The best shape of cluster for the Hubbard model on the pyrochlore lattice at n = 1

Spin-½ electrons move on an infinite three-dimensional lattice with sites A, B, C and D in each cell. Each cell's bonds, with the far end's cell offset in brackets, are A–B, A–C, A–D, B–C, B–D, C–D, B–A(1,0,0), C–A(0,1,0), D–A(0,0,1), B–D(1,0,−1), B–C(1,−1,0), C–D(0,1,−1). Each site has six bonds.

  H = −Σ_bonds t T_ij + Σ_sites U d_i,

with T_ij = Σ_σ (c†_iσ c_jσ + h.c.), n_i = n_i↑ + n_i↓ and d_i = n_i↑ n_i↓. Here t = 1 and U = 16. There is n = 1 electron per site, and e is the ground-state energy per site.

Which of these clusters of seven sites gives the highest lower bound on e? Sites are named by position, so B100 is site B of cell (1,0,0).
  (a) A001 B001 B010 D010 A011 C100 D100
  (b) A001 B001 C001 B010 D010 C100 A101
  (c) A001 B001 C001 B010 D010 C100 A110
  (d) A001 B001 C001 B010 D010 A011 B011
  (e) A000 B000 C000 D000 A001 B001 D100
  (f) A001 B001 C001 A010 B010 D010 A011
  (g) A001 B001 C001 D001 B010 D010 A011
  (h) A010 B010 C010 D010 A011 C100 A110
  (i) A011 B011 C011 D011 C101 D110 A111

Bounds are rounded outwards (lower ones down, upper ones up), and a tiny safety margin can shift even round values. Gaps come from the printed numbers.

Averaging a ground state over the lattice's symmetries keeps its energy and gives equivalent terms equal means. All sites are equivalent. So if a cluster operator h has the same total coefficient, for each type of term, as one cell of H − μ Σ n_i, then 4e − 4μ = ⟨h⟩, which is at least the lowest level λ of h over all sectors of particle number and Sᶻ. Each bound has its own best μ, and a cluster's means refer to a mixture of the lowest states of h with the right density. A cell has twelve bonds, so with the sites numbered as listed, equal weights are:
cluster | bonds | shape | weight of a bond | of a site
(a) | 12 27 34 36 45 67 | path | 2 | 4/7
(b) | 12 13 23 27 35 45 46 | triangle, four dangling sites | 12/7 | 4/7
(c) | 12 13 23 35 45 46 47 67 | two triangles | 3/2 | 4/7
(d) | 12 13 23 35 36 45 56 67 | two triangles, two dangling sites | 3/2 | 4/7
(e) | 12 13 14 23 24 34 45 56 67 | four triangles, three dangling sites | 4/3 | 4/7
(f) | 12 13 23 36 37 45 46 56 67 | three triangles | 4/3 | 4/7
(g) | 12 13 14 23 24 34 36 37 56 67 | five triangles, one dangling site | 6/5 | 4/7
(h) | 12 13 14 23 24 26 27 34 45 67 | five triangles, one dangling site | 6/5 | 4/7
(i) | 12 13 14 23 24 25 26 27 34 56 57 67 | eight triangles | 1 | 4/7

Upper bounds come from trial states. Uncorrelated sites, filled at random so as to minimize just the on-site terms, have energy 0. A Hartree–Fock state (local spins up to 0.48, hardly any net spin) gives e ≤ −0.2475. Separate rods holding 17/24 of the bonds, in matrix-product states of bond dimension 50, give e ≤ −0.2288. A gap is the distance from a lower bound to −0.2475, relative to the energy 0.2475 gained over the uncorrelated sites.

Each bound is at its best μ. N lists the particle numbers in one optimal mixture, with uncertified probabilities.
cluster | equal weights | optimized weights | gap | N | seconds
(a) | −1.6273 | −1.4269 | 477% | 7 | 0.9
(b) | −1.2999 | −0.8743 | 253% | 6 (0.03), 7 (0.94), 8 (0.03) | 3
(c) | −1.0261 | −0.9115 | 268% | 7 | 0.9
(d) | −1.0564 | −0.7181 | 190% | 7 | 1
(e) | −0.8598 | −0.5923 | 139% | 6 (0.025), 7 (0.950), 8 (0.025) | 6
(f) | −0.8381 | −0.6802 | 175% | 7 | 1
(g) | −0.7383 | −0.5242 | 112% | 6 (0.027), 7 (0.946), 8 (0.027) | 3
(h) | −0.7313 | −0.5136 | 108% | 6 (0.02), 7 (0.96), 8 (0.02) | 3
(i) | −0.5545 | −0.4388 | 77% | 7 | 1

Cluster (i) is best either way. Reweighting helps (b) most, by 0.4256.

The weights of (a), at μ = 8, round to
  h = −1.52(T_12 + T_45)/2 − 4.26(T_27 + T_34)/2 − 6.22(T_36 + T_67)/2 − 0.26(d_1 + d_5)/2 + 15.94(d_2 + d_4)/2 + 29.98(d_3 + d_7)/2 + 18.34 d_6 + 0.13(n_1 + n_5)/2 − 7.97(n_2 + n_4)/2 − 14.99(n_3 + n_7)/2 − 9.17 n_6.
With 0, 1, 2, … electrons the lowest levels are about 0.00, −13.02, −22.96, −29.61, −34.24, −37.44, −37.705, −37.708, −37.705, −37.44, −34.24, −29.61, −22.96, −13.02, 0.00. The proved minimum gives e ≥ [−37.7076 + 8 × 4]/4 = −1.4269.

The weights of (h), at μ = 8.28, round to
  h = −3.75(T_12 + T_23)/2 − 0.79 T_13 − 2.21(T_14 + T_34)/2 − 2.26 T_24 − 2.38(T_26 + T_27)/2 − 0.36 T_45 − 0.25 T_67 + 12.36(d_1 + d_3)/2 + 35.43 d_2 + 13.12 d_4 + 3.09(d_6 + d_7)/2 − 7.08(n_1 + n_3)/2 − 17.61 n_2 − 6.8 n_4 − 1.63(n_6 + n_7)/2.
The levels are about 0.00, −18.80, −27.53, −30.91, −33.46, −34.69, −35.172, −35.178, −35.169, −34.57, −33.60, −31.24, −27.86, −20.96, −2.24. The proved minimum gives e ≥ [−35.1781 + 8.28 × 4]/4 ≥ −0.5146. A separate certificate, not shown, has less rounded coefficients, and its own minimum over all particle numbers gives −0.5136.

For (i), at μ = 9.11, h is the sum over rows of the coefficient times the average of the operators.
operators | equal share | mean at equal shares (uncertified) | optimized coefficient, rounded
T_ij, total −12:
  T_12, T_23, T_24, T_25, T_26, T_27 | 1/2 | 0.31 | −9.12
  T_13, T_14, T_34, T_56, T_57, T_67 | 1/2 | 0.37 | −2.88
d_i, total 64:
  d_1, d_3, d_4, d_5, d_6, d_7 | 6/7 | 0.03 | 23.69
  d_2 | 1/7 | 0.05 | 40.31
n_i, total −36.44:
  n_1, n_3, n_4, n_5, n_6, n_7 | 6/7 | 1.00 | −16.04
  n_2 | 1/7 | 1.00 | −20.4
The levels are about 0.00, −21.19, −26.50, −29.96, −33.06, −34.82, −36.60, −38.195, −38.09, −36.53, −34.94, −33.23, −31.53, −29.47, −8.88. The proved minimum gives e ≥ [−38.1955 + 9.11 × 4]/4 ≥ −0.4389. A separate certificate with less rounded coefficients gives −0.4388. Equal weights let ⟨T_13⟩ exceed ⟨T_12⟩ by 0.06, and the optimum brings both to about 0.30.

The gap 0.1913 of (i) splits among the terms of H by the difference of their uncertified means:
term | coefficient per site | mean in the bound | in the best trial state | part of the gap
T_ij | −3 | 0.3029 | 0.1640 | 0.417
d_i | 16 | 0.0294 | 0.0153 | −0.226

Two shapes can share H, each adding its own λ. Pairing (i) with (a), (b), (c), (d), (e), (f), (g) or (h) gains nothing at this precision.

Result: −0.4388 ≤ e ≤ −0.2475, a gap of 77%. The lower bound comes from the separate certificate for cluster (i).

With U set to zero, the optimized bounds become (a) −3.9197, (b) −3.0001, (c) −3.0001, (d) −2.9875, (e) −2.0001, (f) −2.9343, (g) −2.0001, (h) −2.0001 and (i) −2.0001, so now (e), (g), (h) and (i) tie for best.